Which occupied and virtual blocks of T1 and T2 matter: 6 electrons in 5 orbitals of the molecule N=C(O)S

The molecule CH₃NOS (SMILES N=C(O)S). Bond lengths in Å: C–S 1.79; S–H7 1.33. We keep 6 electrons in 5 localized RHF/6-31G* orbitals, and freeze the other 34. Filled in the mean field: 1 = σ(C–S), 2 = σ(S–H7), 3 = p(S). Empty: 4 = σ*(C–S), 5 = σ*(S–H7).

H = Σ h_pq E_pq + ½ Σ (pq|rs)(E_pq E_rs − δ_qr E_ps), where E_pq = a_p†a_q + b_p†b_q, and a and b annihilate up and down electrons. Our bounds are for this finite model, defined by these rounded integrals, with h_pq = h_qp, (pq|rs) = (qp|rs) = (rs|pq) and all others zero. Repulsion integrals under 2 were replaced by their mean field. All energies are in millihartree.
h11 = −2906, h22 = −2835, h33 = −2386, h44 = −2014, h55 = −2021, h12 = −153, h14 = 154, h15 = −59, h24 = 80, h25 = −192, h45 = 12
(11|11) = 650, (11|22) = 357, (11|33) = 396, (11|44) = 541, (11|55) = 348, (22|22) = 638, (22|33) = 391, (22|44) = 345, (22|55) = 549, (33|33) = 458, (33|44) = 376, (33|55) = 379, (44|44) = 505, (44|55) = 338, (55|55) = 529
(12|12) = 13, (13|13) = 28, (14|14) = 129, (15|15) = 13, (23|23) = 26, (24|24) = 15, (25|25) = 134, (34|34) = 19, (35|35) = 20, (45|45) = 16
(11|12) = 20, (11|14) = 57, (11|15) = 7, (11|24) = −30, (11|25) = 61, (11|45) = −18, (22|12) = 14, (22|14) = −59, (22|15) = 28, (22|24) = −14, (22|25) = −41, (22|45) = −15, (33|12) = 10, (33|14) = −61, (33|15) = 5, (33|24) = −9, (33|25) = 70, (44|12) = 9, (44|14) = 55, (44|24) = −18, (44|25) = 59, (44|45) = −8, (55|12) = 5, (55|14) = −58, (55|15) = 18, (55|24) = −5, (55|25) = −52, (55|45) = −5
(12|14) = −5, (12|15) = 11, (12|24) = −12, (12|25) = 8, (12|45) = −11, (13|23) = 9, (13|34) = −18, (13|35) = 6, (14|15) = −7, (14|24) = −4, (14|25) = −22, (14|45) = −8, (15|24) = −10, (15|25) = −7, (15|45) = −12, (23|34) = −7, (23|35) = 19, (24|25) = −6, (24|45) = 13, (25|45) = 5, (34|35) = −5

We want the energy E of the lowest singlet to within 0.15, using only some blocks of the three-index conditions. A block takes each factor from one class of the mean field's orbitals: occupied (o), {1,2,3}; virtual (v), {4,5}. The variational 2-RDM (two-electron reduced density matrix) lower bound, or bootstrap, is a semidefinite program. Its unknowns are the one- and two-body moments (expectation values), and it minimizes ⟨H⟩ under conditions that the true state meets. The moments that it finds, the minimizer, need not be those of any state. They can be taken real, and averaged over spin rotations and the changes of orbitals' signs that leave H unchanged. We start with the sum rules ⟨N⟩ = 6, ⟨E_pq N⟩ = 6⟨E_pq⟩ and ⟨S²⟩ = 0, and with ⟨O†O⟩ ≥ 0 for every O that removes two electrons (the P condition), adds two (Q) or moves one (G). At each step we try further conditions, shortlist them, and from that list keep the cheapest that meets the target, or else the cheapest that gains at least half as much as the best. A new block can be a matrix of its own, or share one with other blocks, which adds the entries between them. If it joins the last matrix that we kept, we count only the rise in cost.

For orbital 1, say, α1 = a1†a1, β1 = b1†b1, α1′ = 1 − α1, n1 = E11, m1 = 2 − n1, S1 is its spin, and d1 projects on double occupation. A configuration lists the number of electrons in each orbital. The upper bound comes from a truncated configuration-interaction (CI) trial state, here CI in the configurations 22200, 20202, 02220, 11211, 11202, 22002, 22020, 11220, 00222, 20220, 02202 and 22011, at −10091.300. Its main configurations, with their weights rounded down, are 22200 98.2%, 20202 0.84%, 02220 0.70%, 11211 0.05%, 11202 0.02%, 22002 0.02%. We build several such states with the help of full CI, which is affordable here, and pick one with a small error. Full CI also guides the search, by showing how much is left to gain. Numbers are computed in floating point unless they are called proved. Proved bounds are rounded outwards. Unproved energies and gains can be off by 1 in their last digit, as we round them so that they add up. Working uses the printed numbers, an expectation value given without working uses the unrounded moments, and a 0 may be a small number rounded.

Step 1. P, Q and G give −10092.160, which leaves a gap of 0.860. We show a few of the moments, rounded, in units of 10⁻⁴. We mostly pick ones that differ a lot from the trial state's, or that a test below depends on.
moment | meaning | trial state | minimizer
d5 | σ*(S–H7) doubly occupied | 91 | 96
m1n5 | holes in σ(C–S) times electrons in σ*(S–H7) | 15 | 41
m2n4 | holes in σ(S–H7) times electrons in σ*(C–S) | 14 | 39
n4n5 | electrons in σ*(C–S) times electrons in σ*(S–H7) | 9 | 49
E41² | a pair from σ(C–S) to σ*(C–S) | −1678 | −1715
E52² | a pair from σ(S–H7) to σ*(S–H7) | −1837 | −1873
E12E54 | electrons from σ(S–H7) to σ(C–S) and from σ*(C–S) to σ*(S–H7) | 82 | 111
Against the trial state, the minimizer changes the terms of H that move no electrons by +0.95. Among the others, it saves most on moving a pair from σ(S–H7) to σ*(S–H7) (−0.47), then a pair from σ(C–S) to σ*(C–S) (−0.47), then two electrons from σ(C–S) and σ(S–H7) to σ*(C–S) and σ*(S–H7) (−0.37).
With K = n4 + n5 electrons excited, ⟨K(K − 1)⟩/⟨K⟩ would be 1 for double excitations alone. It is 1.01 in the trial state and 1.25 in the minimizer, whose excitations come in larger bunches.

To find the numbered tests, we scan thousands of simple three-index inequalities at the minimizer, and pick a few that it breaks, favouring short ones with a large estimated gain.

Erdahl's T1 condition is ⟨O†O + OO†⟩ ≥ 0 for any sum O of products of three annihilators. The three-body terms cancel.
(1) This tests the amplitude for moving two electrons from σ(S–H7) and σ*(C–S) to σ(C–S) and σ*(S–H7) with the T1 operators u = a1a4b5, v = a1b4a5 and w = a2a4b4, writing (u,v) for ⟨u†v + vu†⟩.
(u,u) = ⟨α1α4β5 + α1′α4′β5′⟩ = ⟨½ m1 − ¼ m1n4 − ¼ m1n5 + ¼ n4n5 + ⅓ S1·S4 − ⅓ S1·S5 − ⅓ S4·S5⟩ = ½(157) − ¼(309) − ¼(41) + ¼(49) + ⅓(−1) − ⅓(0) − ⅓(−2) ≈ 3.6
(v,v) = ⟨α1β4α5 + α1′β4′α5′⟩ = ⟨½ m1 − ¼ m1n4 − ¼ m1n5 + ¼ n4n5 − ⅓ S1·S4 + ⅓ S1·S5 − ⅓ S4·S5⟩ = ½(157) − ¼(309) − ¼(41) + ¼(49) − ⅓(−1) + ⅓(0) − ⅓(−2) = 4.25
(w,w) = ⟨α2α4β4 + α2′α4′β4′⟩ = ⟨½ m2 + d4 − ½ m2n4⟩ = ½(186) + 82 − ½(39) = 155.5
(u,v) = ⟨−a4†b5†b4a5⟩ = ⟨⅔ S4·S5⟩ = ⅔(−2) ≈ −1.3
(u,w) = ⟨a1†b5†b4a2⟩ = ⟨⅓ E12E54 + ⅙ E52E14⟩ = ⅓(111) + ⅙(−64) ≈ 26.3
(v,w) = ⟨−a1†a5†a4a2⟩ = ⟨−⅙ E12E54 + ⅙ E52E14⟩ = −⅙(111) + ⅙(−64) ≈ −29.2
For O = 3u − 3v − w, (O,O) = 9(3.6) + 9(4.25) + 155.5 − 18(−1.3) − 6(26.3) + 6(−29.2) ≈ −83, which is impossible. The trial state gives 16.3.

T2 is like T1, but for products of a creator followed by two annihilators.
(2) This tests the amplitude for moving two electrons from σ(S–H7) and σ*(C–S) to σ(C–S) and σ*(S–H7) with the T2 operators u = b5†a2a5, v = b5†a1a4 and w = b4†a1a5.
(u,u) = ⟨α2α5β5′ + α2′α5′β5⟩ = ⟨½ n5 − d5 + ⅔ S2·S5⟩ = ½(195) − 96 + ⅔(−1) ≈ 0.8
(v,v) = ⟨α1α4β5′ + α1′α4′β5⟩ = ⟨½ n4 − ¼ m1n4 + ¼ m1n5 − ¼ n4n5 + ⅓ S1·S4 + ⅓ S1·S5 + ⅓ S4·S5⟩ = ½(165) − ¼(309) + ¼(41) − ¼(49) + ⅓(−1) + ⅓(0) + ⅓(−2) = 2.25
(w,w) = ⟨α1β4′α5 + α1′β4α5′⟩ = ⟨½ n5 + ¼ m1n4 − ¼ m1n5 − ¼ n4n5 + ⅓ S1·S4 + ⅓ S1·S5 + ⅓ S4·S5⟩ = ½(195) + ¼(309) − ¼(41) − ¼(49) + ⅓(−1) + ⅓(0) + ⅓(−2) ≈ 151
(u,v) = ⟨a2†a5†a4a1⟩ = ⟨⅙ E21E54 − ⅙ E51E24⟩ = ⅙(2) − ⅙(0) ≈ 0.3
(u,w) = ⟨−a1†b5†b4a2⟩ = ⟨−⅓ E12E54 − ⅙ E52E14⟩ = −⅓(111) − ⅙(−64) ≈ −26.3
(v,w) = ⟨−a5†b5†b4a4⟩ = ⟨−½ E54²⟩ = −½(45) = −22.5
For O = 5u + 3v + w, (O,O) = 25(0.8) + 9(2.25) + 151 + 30(0.3) + 10(−26.3) + 6(−22.5) ≈ −198, which is impossible. The trial state gives 28.7.

A condition's cost is its number of Lagrange multipliers: one for an equation or inequality, and r(r + 1)/2 for each spin block with r rows, which makes 1000 for P, Q and G. Its least eigenvalue is that of its matrix at the current minimizer, in the moments' units, with a row for each distinct product of operators. Its gain is the rise in the bound when we add it and solve again.
condition | cost | least eigenvalue | gain
T1 on ooo | 37 | 9831 | 0.000
T1 on oov | 192 | −5.7 | 0.273
T1 on ovv | 84 | −7.6 | 0.220
T1 on vvv | 3 | 9841 | 0.000
T2 on o†oo | 423 | −0.66 | 0.011
T2 on o†ov | 837 | −6.5 | 0.272
T2 on o†vv | 84 | 9830 | 0.000
T2 on v†oo | 192 | 9832 | 0.000
T2 on v†ov | 378 | −10 | 0.530
T2 on v†vv | 39 | −1.2 | 0.024
We keep T1 on oov, and the gap falls to 0.587.

Step 2.
moment | meaning | trial state | minimizer
m1n5 | holes in σ(C–S) times electrons in σ*(S–H7) | 15 | 48
m2n4 | holes in σ(S–H7) times electrons in σ*(C–S) | 14 | 45
n4n5 | electrons in σ*(C–S) times electrons in σ*(S–H7) | 9 | 52
E12E54 | electrons from σ(S–H7) to σ(C–S) and from σ*(C–S) to σ*(S–H7) | 82 | 113
E51E42 | electrons from σ(C–S) to σ*(S–H7) and from σ(S–H7) to σ*(C–S) | 128 | 261
⟨K(K − 1)⟩/⟨K⟩ is 1.25, against 1.01 in the trial state.

(3) This tests the amplitude for moving two electrons from σ(S–H7) and σ*(C–S) to σ(C–S) and σ*(S–H7) with the T1 operators u = a2a4b5, v = a2b4a5 and w = a1a5b5.
(u,u) = ⟨α2α4β5 + α2′α4′β5′⟩ = ⟨½ m2 − ¼ m2n4 − ¼ m2n5 + ¼ n4n5 + ⅓ S2·S4 − ⅓ S2·S5 − ⅓ S4·S5⟩ = ½(186) − ¼(45) − ¼(365) + ¼(52) + ⅓(1) − ⅓(−1) − ⅓(−5) ≈ 5.8
(v,v) = ⟨α2β4α5 + α2′β4′α5′⟩ = ⟨½ m2 − ¼ m2n4 − ¼ m2n5 + ¼ n4n5 − ⅓ S2·S4 + ⅓ S2·S5 − ⅓ S4·S5⟩ = ½(186) − ¼(45) − ¼(365) + ¼(52) − ⅓(1) + ⅓(−1) − ⅓(−5) = 4.5
(w,w) = ⟨α1α5β5 + α1′α5′β5′⟩ = ⟨½ m1 + d5 − ½ m1n5⟩ = ½(156) + 95 − ½(48) = 149
(u,v) = ⟨−a4†b5†b4a5⟩ = ⟨⅔ S4·S5⟩ = ⅔(−5) ≈ −3.3
(u,w) = ⟨a1†a5†a4a2⟩ = ⟨⅙ E12E54 − ⅙ E52E14⟩ = ⅙(113) − ⅙(−68) ≈ 30
(v,w) = ⟨−a1†b5†b4a2⟩ = ⟨−⅓ E12E54 − ⅙ E52E14⟩ = −⅓(113) − ⅙(−68) ≈ −26.3
For O = 3u − 3v − w, (O,O) = 9(5.8) + 9(4.5) + 149 − 18(−3.3) − 6(30) + 6(−26.3) ≈ −37, which is impossible. The trial state gives 16.4.

(4) This tests the amplitude for moving two electrons from σ(S–H7) and σ*(C–S) to σ(C–S) and σ*(S–H7) with the T2 operators u = b4†a1a4, v = b4†a2a5 and w = b5†a2a4.
(u,u) = ⟨α1α4β4′ + α1′α4′β4⟩ = ⟨½ n4 − d4 + ⅔ S1·S4⟩ = ½(165) − 79 + ⅔(−1) ≈ 2.8
(v,v) = ⟨α2β4′α5 + α2′β4α5′⟩ = ⟨½ n5 + ¼ m2n4 − ¼ m2n5 − ¼ n4n5 + ⅓ S2·S4 + ⅓ S2·S5 + ⅓ S4·S5⟩ = ½(196) + ¼(45) − ¼(365) − ¼(52) + ⅓(1) + ⅓(−1) + ⅓(−5) ≈ 3.3
(w,w) = ⟨α2α4β5′ + α2′α4′β5⟩ = ⟨½ n4 − ¼ m2n4 + ¼ m2n5 − ¼ n4n5 + ⅓ S2·S4 + ⅓ S2·S5 + ⅓ S4·S5⟩ = ½(165) − ¼(45) + ¼(365) − ¼(52) + ⅓(1) + ⅓(−1) + ⅓(−5) ≈ 148
(u,v) = ⟨a2†a5†a4a1⟩ = ⟨⅙ E21E54 − ⅙ E51E24⟩ = ⅙(3) − ⅙(0) = 0.5
(u,w) = ⟨−a1†b5†b4a2⟩ = ⟨−⅓ E12E54 − ⅙ E52E14⟩ = −⅓(113) − ⅙(−68) ≈ −26.3
(v,w) = ⟨−a5†b5†b4a4⟩ = ⟨−½ E54²⟩ = −½(30) = −15
For O = 5u + 2v + w, (O,O) = 25(2.8) + 4(3.3) + 148 + 20(0.5) + 10(−26.3) + 4(−15) ≈ −82, which is impossible. The trial state gives 21.2.

From here on we list a block on its own only if its least eigenvalue is negative, and among the six lowest for single blocks. We try only a few shared matrices: up to five that add a block to the last matrix that we kept and, from step 3, up to two that pair new blocks of the other type, T1 or T2. Where there are more to choose from, we compare their least eigenvalues, and favour low ones. We solve with 12 conditions, and list 8.
condition | cost | least eigenvalue | gain
T1 on ovv | 84 | −4.0 | 0.059
T2 on o†oo | 423 | −0.61 | 0.003
T2 on o†ov | 837 | −4.0 | 0.095
T2 on v†ov | 378 | −5.4 | 0.264
T2 on v†vv | 39 | −0.93 | 0.010
T1 on oov and ooo in one matrix | 187 | −0.06 | 0.002
T1 on oov and ovv in one matrix | 318 | −4.4 | 0.120
T1 on oov and vvv in one matrix | 39 | −4.7 | 0.088
We keep T2 on v†ov, and the gap falls to 0.323.

Step 3. The unit is now 10⁻⁵.
moment | meaning | trial state | minimizer
m3 | holes in p(S) | 101 | 178
m1m2 | holes in σ(C–S) times holes in σ(S–H7) | 127 | 243
m2n5 | holes in σ(S–H7) times electrons in σ*(S–H7) | 3521 | 3606
n4n5 | electrons in σ*(C–S) times electrons in σ*(S–H7) | 86 | 281
E51E42 | electrons from σ(C–S) to σ*(S–H7) and from σ(S–H7) to σ*(C–S) | 1282 | 1743

(5) This tests the amplitude for moving two electrons from σ(C–S) and σ*(C–S) to σ(S–H7) and σ*(S–H7) with the T2 operators u = b1†a2a5, v = b5†a4a5 and w = b4†a1a5.
(u,u) = ⟨β1′α2α5 + β1α2′α5′⟩ = ⟨½ m2 − ¼ m1m2 + ¼ m1n5 − ¼ m2n5 + ⅓ S1·S2 + ⅓ S1·S5 + ⅓ S2·S5⟩ = 1
(v,v) = ⟨α4α5β5′ + α4′α5′β5⟩ = ⟨½ n5 − d5 + ⅔ S4·S5⟩ = 3
(w,w) = ⟨α1β4′α5 + α1′β4α5′⟩ = ⟨½ n5 + ¼ m1n4 − ¼ m1n5 − ¼ n4n5 + ⅓ S1·S4 + ⅓ S1·S5 + ⅓ S4·S5⟩ = 1564
(u,v) = ⟨−a2†b5†b1a4⟩ = ⟨−⅙ E21E54 − ⅓ E51E24⟩ = −9
(u,w) = ⟨−a2†b4†b1a1⟩ = ⟨−½ E21E41⟩ = −52
(v,w) = ⟨−a4†b4†b5a1⟩ = ⟨−½ E41E45⟩ = −26
For O = 20u + 19v + w, (O,O) = 400(1) + 361(3) + 1564 + 760(−9) + 40(−52) + 38(−26) = −6861, which is impossible. The trial state gives 2485.

We solve with 15 conditions, and list 9.
condition | cost | least eigenvalue | gain
T2 on o†oo | 423 | −0.83 | 0.000
T2 on o†ov | 837 | −10 | 0.029
T2 on v†ov and o†oo in one matrix | 1179 | −22 | 0.079
T2 on v†ov and o†ov in one matrix | 1917 | −21 | 0.111
T2 on v†ov and o†vv in one matrix | 408 | −5.2 | 0.018
T2 on v†ov and v†oo in one matrix | 696 | −1.7 | 0.005
T2 on v†ov and v†vv in one matrix | 255 | −11 | 0.013
T1 on ooo and ovv in one matrix | 220 | −21 | 0.139
T1 on ovv and vvv in one matrix | 111 | −0.11 | 0.000
We keep T1 on ooo and ovv in one matrix, and the gap falls to 0.184.

Step 4.
moment | meaning | trial state | minimizer
d4 | σ*(C–S) doubly occupied | 756 | 771
m2n4 | holes in σ(S–H7) times electrons in σ*(C–S) | 138 | 228
n4n5 | electrons in σ*(C–S) times electrons in σ*(S–H7) | 86 | 196
E42E54 | electrons from σ(S–H7) to σ*(C–S) and from σ*(C–S) to σ*(S–H7) | 0 | −48
E51E42 | electrons from σ(C–S) to σ*(S–H7) and from σ(S–H7) to σ*(C–S) | 1282 | 1490
Against the trial state, the minimizer changes the terms of H that move no electrons by +0.472. Among the others, it saves most on moving two electrons from σ(C–S) and σ(S–H7) to σ*(C–S) and σ*(S–H7) (−0.108), then a pair from σ(C–S) to σ*(C–S) (−0.093), then a pair from σ(S–H7) to σ*(S–H7) (−0.069).

(6) This tests the amplitude for moving an electron from σ(C–S) to σ*(S–H7) with the T2 operators u = b4†a4a5, v = b4†a1a4 and w = b5†a2a5.
(u,u) = ⟨α4β4′α5 + α4′β4α5′⟩ = ⟨½ n4 − d4 + ⅔ S4·S5⟩ = ½(1614) − 771 + ⅔(−49) ≈ 3.3
(v,v) = ⟨α1α4β4′ + α1′α4′β4⟩ = ⟨½ n4 − d4 + ⅔ S1·S4⟩ = ½(1614) − 771 + ⅔(−14) ≈ 26.7
(w,w) = ⟨α2α5β5′ + α2′α5′β5⟩ = ⟨½ n5 − d5 + ⅔ S2·S5⟩ = ½(1908) − 918 + ⅔(−14) ≈ 26.7
(u,v) = ⟨−a5†a1α4 + a5†a1β4⟩ = ⟨⅙ E51n4 + ⅓ E41E54⟩ = ⅙(24) + ⅓(38) ≈ 16.7
(u,w) = ⟨−a4†b5†b4a2⟩ = ⟨−⅙ E52n4 − ⅓ E42E54⟩ = −⅙(22) − ⅓(−48) ≈ 12.3
(v,w) = 0
For O = 3u − v − w, (O,O) = 9(3.3) + 26.7 + 26.7 − 6(16.7) − 6(12.3) + 2(0) ≈ −91, which is impossible. The trial state gives 64.

We solve with 9 conditions, and list 5.
condition | cost | least eigenvalue | gain
T2 on o†oo | 423 | −2.9 | 0.002
T2 on o†ov | 837 | −2.5 | 0.003
T1 on ooo, ovv and vvv in one matrix | 43 | −5.5 | 0.009
T2 on o†oo and o†ov in one matrix | 2394 | −13 | 0.031
T2 on o†ov and v†oo in one matrix | 1785 | −5.6 | 0.012
The last addition has cut the gain of T2 on o†ov from 0.029 to 0.003. We keep T2 on o†oo and o†ov in one matrix, and the gap falls to 0.153.

Step 5.
moment | meaning | trial state | minimizer
d4 | σ*(C–S) doubly occupied | 756 | 769
m2n4 | holes in σ(S–H7) times electrons in σ*(C–S) | 138 | 211
n4n5 | electrons in σ*(C–S) times electrons in σ*(S–H7) | 86 | 181
E42E54 | electrons from σ(S–H7) to σ*(C–S) and from σ*(C–S) to σ*(S–H7) | 0 | −45
E51E42 | electrons from σ(C–S) to σ*(S–H7) and from σ(S–H7) to σ*(C–S) | 1282 | 1440

(7) This tests the amplitude for moving two electrons from σ(S–H7) and σ*(C–S) to σ(C–S) and σ*(S–H7) with the T2 operators u = b4†a2a4, v = b4†a4a5 and w = b4†a1a5.
(u,u) = ⟨α2α4β4′ + α2′α4′β4⟩ = ⟨½ n4 − d4 + ⅔ S2·S4⟩ = 42
(v,v) = ⟨α4β4′α5 + α4′β4α5′⟩ = ⟨½ n4 − d4 + ⅔ S4·S5⟩ = 4
(w,w) = ⟨α1β4′α5 + α1′β4α5′⟩ = ⟨½ n5 + ¼ m1n4 − ¼ m1n5 − ¼ n4n5 + ⅓ S1·S4 + ⅓ S1·S5 + ⅓ S4·S5⟩ = 1577
(u,v) = ⟨−a5†a2α4 + a5†a2β4⟩ = ⟨⅙ E52n4 + ⅓ E42E54⟩ = −12
(u,w) = ⟨a1†a5†a4a2⟩ = ⟨⅙ E12E54 − ⅙ E52E14⟩ = 246
(v,w) = ⟨−a4†a1β4 + a4†a1α5⟩ = ⟨−½ E41n4 + ⅙ E41n5 − ⅙ E51E45⟩ = −13
For O = 7u + 7v − w, (O,O) = 49(42) + 49(4) + 1577 + 98(−12) − 14(246) − 14(−13) = −607, which is impossible. The trial state gives 240.

We solve with 7 conditions, and list 3.
condition | cost | least eigenvalue | gain
T2 on o†oo, o†ov and o†vv in one matrix | 921 | −7.8 | 0.009
T2 on o†oo, o†ov and v†oo in one matrix | 1488 | −6.6 | 0.029
T2 on o†oo, o†ov and v†vv in one matrix | 597 | −2.3 | 0.002
We keep T2 on o†oo, o†ov and o†vv in one matrix, and the gap falls to 0.144.

T2′ extends T2 by letting each of its two squares add its own single annihilators, on any of the same orbitals, to O.
These five additions cost 4105, and meet the target. Leaving out each matrix in turn would lose 0.000, 0.027, 0.098 and 0.040. So T1 on oov, the costliest that the target can spare, could now be dropped, which would save 192 and leave a gap of 0.144. For comparison, P, Q and G would leave 0.105 with all of T1 at a cost of 875, or 0.043 with all of T2′ at a cost of 10455.

For the conditions that we kept, the Lagrange multipliers write H as a constant plus terms with nonnegative expectation values (a sum-of-squares certificate, too long to print). Rounding them and the trial state, checking in exact arithmetic and rounding the result outwards proves −10091.445 ≤ E ≤ −10091.299.
Evaluating the certificate in the trial state shows where the remaining gap is, rounded so as to add up: 0.019 in P, 0.016 in Q, 0.074 in G, 0.007 in T2 on v†ov, 0.011 in T1 on ooo and ovv in one matrix and 0.017 in T2 on o†oo, o†ov and o†vv in one matrix. The other condition has under 0.001. Full CI gives −10091.343, so 0.043 of the gap is the trial state's own error.